Josephson array at offset charge 1/2 on the body-centred tetragonal lattice: moment bootstrap

On the infinite body-centred tetragonal lattice (square layers, each site above the centre of a square), each site has a phase θ and an integer charge n = −i∂/∂θ. A site has 4 in-plane bonds and 8 interlayer bonds. With ν = n − 1/2 and θ_ij = θ_i − θ_j,
H = ½ Σ ν_i² − 0.05 Σ_in-plane cos θ_ij − 0.1 Σ_interlayer cos θ_ij.
Bound the ground-state energy per site, e.

Bounds and proved ranges are rounded outwards (lower ends down, upper ends up). Gaps come from the rounded bounds.

A first lower bound is an uncertainty relation. Let C + iS = 0.05 Σ_in-plane exp i(θ − θ_j) + 0.1 Σ_interlayer exp i(θ − θ_j) around a site, so that C² + S² ≤ 1. For A = ν − i(0.6)S, A†A ≥ 0 reads ν² ≥ 0.6C − 0.36S². A site's energy is at least ½ν² − ½C ≥ 0.18C² − 0.2C − 0.18, so e ≥ −53/225. Using instead ν² ≥ 1/4 and C ≤ 1 gives −3/8.

Trial states give the upper bounds −0.0653 from a mean-field product with ⟨n⟩ = 0.50 and |⟨exp iθ⟩| = 0.70; −0.0664 from a product of clusters of 4 sites.

The bootstrap works with the moments of a large periodic lattice's ground state, which stays a ground state when averaged over the space group, complex conjugation, the global phase and (θ, ν) → (−θ, −ν). Let 1 be a neighbour of site 0 across an in-plane bond and 2 be a neighbour across an interlayer bond, with a prime for another such neighbour, and average over the choices. Products are Weyl-ordered. Then
e = ½⟨ν²⟩ − 0.1⟨cos(θ₀ − θ₁)⟩ − 0.4⟨cos(θ₀ − θ₂)⟩.
Minimizing this under constraints that the ground state obeys gives a lower bound. For any operators O, the matrix ⟨O†O′⟩ is positive (positivity), and ⟨[H, O]⟩ = 0 (stationarity). As no O can lower the energy, the matrix G(O, O′) = ½⟨O†[H, O′] + O′†[H, O]⟩ is positive too (stability). For example,
⟨[H, ν₀ exp i(θ₀ − θ₁)]⟩ = −0.025 − 0.075⟨cos(θ₁ − θ₁′)⟩ − 0.4⟨cos(θ₁ − θ₂)⟩ − ⟨ν₀ν₁ cos(θ₀ − θ₁)⟩ + ⟨ν₀² cos(θ₀ − θ₁)⟩ + 0.025⟨cos(2θ₀ − 2θ₁)⟩ + 0.075⟨cos(2θ₀ − θ₁ − θ₁′)⟩ + 0.4⟨cos(2θ₀ − θ₁ − θ₂)⟩ = 0
⟨[H, ν₀ exp i(θ₀ − θ₂)]⟩ = −0.05 − 0.1⟨cos(θ₁ − θ₂)⟩ − 0.35⟨cos(θ₂ − θ₂′)⟩ − ⟨ν₀ν₂ cos(θ₀ − θ₂)⟩ + ⟨ν₀² cos(θ₀ − θ₂)⟩ + 0.05⟨cos(2θ₀ − 2θ₂)⟩ + 0.1⟨cos(2θ₀ − θ₁ − θ₂)⟩ + 0.35⟨cos(2θ₀ − θ₂ − θ₂′)⟩ = 0
G(ν, ν) = 0.1⟨cos(θ₀ − θ₁)⟩ + 0.4⟨cos(θ₀ − θ₂)⟩
G(exp(iθ), exp(iθ)) = 1/2
G(ν exp(iθ), ν exp(iθ)) = 1/8 + (3/2)⟨ν²⟩ + 0.1⟨cos(θ₀ − θ₁)⟩ + 0.4⟨cos(θ₀ − θ₂)⟩
G(exp(iθ), ν exp(iθ)) = 1/4 + ⟨ν²⟩

The first rung is positivity for the operators 1, ν₀, and ν_j and exp ±iθ_0j for the 12 neighbours j of site 0. Later rungs add stationarity and stability, which grow with the moments in use, and these groups of operators (not counting any that the first rung has):
phases (13 operators): exp iθ within one step
doubles (24 operators): exp 2iθ_ij on bonds at site 0
kicks (74 operators): exp iθ_i times 1, ν_i, ν_j or exp iθ_ij on the same bonds
currents (48 operators): ν_i exp ±iθ_ij there
integers: ⟨O†N(N − 1)O′⟩ is positive for phase factors O, as N = n₀ or n₀ + n_j is a whole number
Each dual certificate is checked in interval arithmetic. Its residual is controlled by a priori bounds from ⟨ν²⟩ ≤ 1.3, which holds because e is at most the energy of n = 0.

Each row keeps the earlier constraints. Where there was a choice, the first column shows the gap that each candidate would leave, and the best was taken. Gaps to −0.0664 are relative to the best trial state's gain over the state n = 0, which is 1/8 + 0.0664 = 0.1914.
gap if added | added | moments | largest matrix | e ≥ | gap | seconds (other candidates excluded)
– | first rung | 28 | 38 | −0.1592 | 48% | 0.03
phases 48%, doubles 36%, kicks 23%, currents 24%, integers 48%, stationarity 48%, stability 48% | kicks | 101 | 74 | −0.1112 | 23% | 0.1
phases 23%, doubles 23%, currents 23%, integers 22%, stationarity 23%, stability 23% | integers | 350 | 74 | −0.1086 | 22% | 0.2
phases 22%, doubles 22%, currents 16%, stationarity 22%, stability 21% | currents | 359 | 86 | −0.0978 | 16% | 0.4
phases 16%, doubles 15%, stationarity 16%, stability 16% | doubles | 370 | 110 | −0.0960 | 15% | 0.4
phases 15%, stationarity 15%, stability 15% | stationarity | 370 | 110 | −0.0957 | 15% | 0.4
phases 15%, stability 14% | stability | 1146 | 110 | −0.0925 | 14% | 11
– | phases | 1146 | 110 | −0.0925 | 14% | 10
The last rung has 89 stationarity equations. Its gap is 19% without integers, 18% without currents, 15% without stationarity, 15% without stability and still 14% without any one of doubles, kicks or phases.

Some optimal moments of the first and last rungs follow. They are uncertified, and quantities at an optimum use their unrounded values. Extremizing a moment on the last rung, with the energy held below the best trial state's, proves a range for it. A dash marks a first-rung moment that isn't in e, or a range that wasn't calculated.
moment | first rung | last rung | proved range
⟨ν²⟩ | 0.21 | 0.34 | 0.30 to 0.45
⟨cos(θ₀ − θ₁)⟩ | 0.51 | 0.52 | 0.36 to 0.59
⟨cos(θ₀ − θ₂)⟩ | 0.53 | 0.53 | 0.43 to 0.59
⟨ν₀ν₁⟩ | – | −0.020 | –
⟨cos(2θ₀ − 2θ₁)⟩ | – | 0.066 | –
At the last optimum, G(exp(iθ), ν exp(iθ))² ≤ G(exp(iθ), exp(iθ)) G(ν exp(iθ), ν exp(iθ)) reads 0.594² ≤ 0.500 × 0.904. In all, −0.0925 ≤ e ≤ −0.0664. Fitted to the last rung's moments, the operator A ≈ ν₀ − 0.1i Σ_in-plane sin θ_0j − 0.11i Σ_interlayer sin θ_0j + 0.035i Σ_in-plane sin 2θ_0j + 0.012i Σ_interlayer sin 2θ_0j has ⟨A†A⟩ = 0.015 before rounding, against 0.34 for its first term alone, so its square is a nearly tight constraint.

With kicks, integers, currents, doubles and stationarity added, at other Josephson couplings:
factor | e ≥ | trial state's e | ⟨ν²⟩
1/4 | 0.0811 | 0.0894 | 0.249 to 0.287
1/2 | 0.029 | 0.046 | 0.251 to 0.338
2 | −0.396 | −0.342 | 0.43 to 0.74
4 | −1.108 | −1.060 | 0.75 to 1.01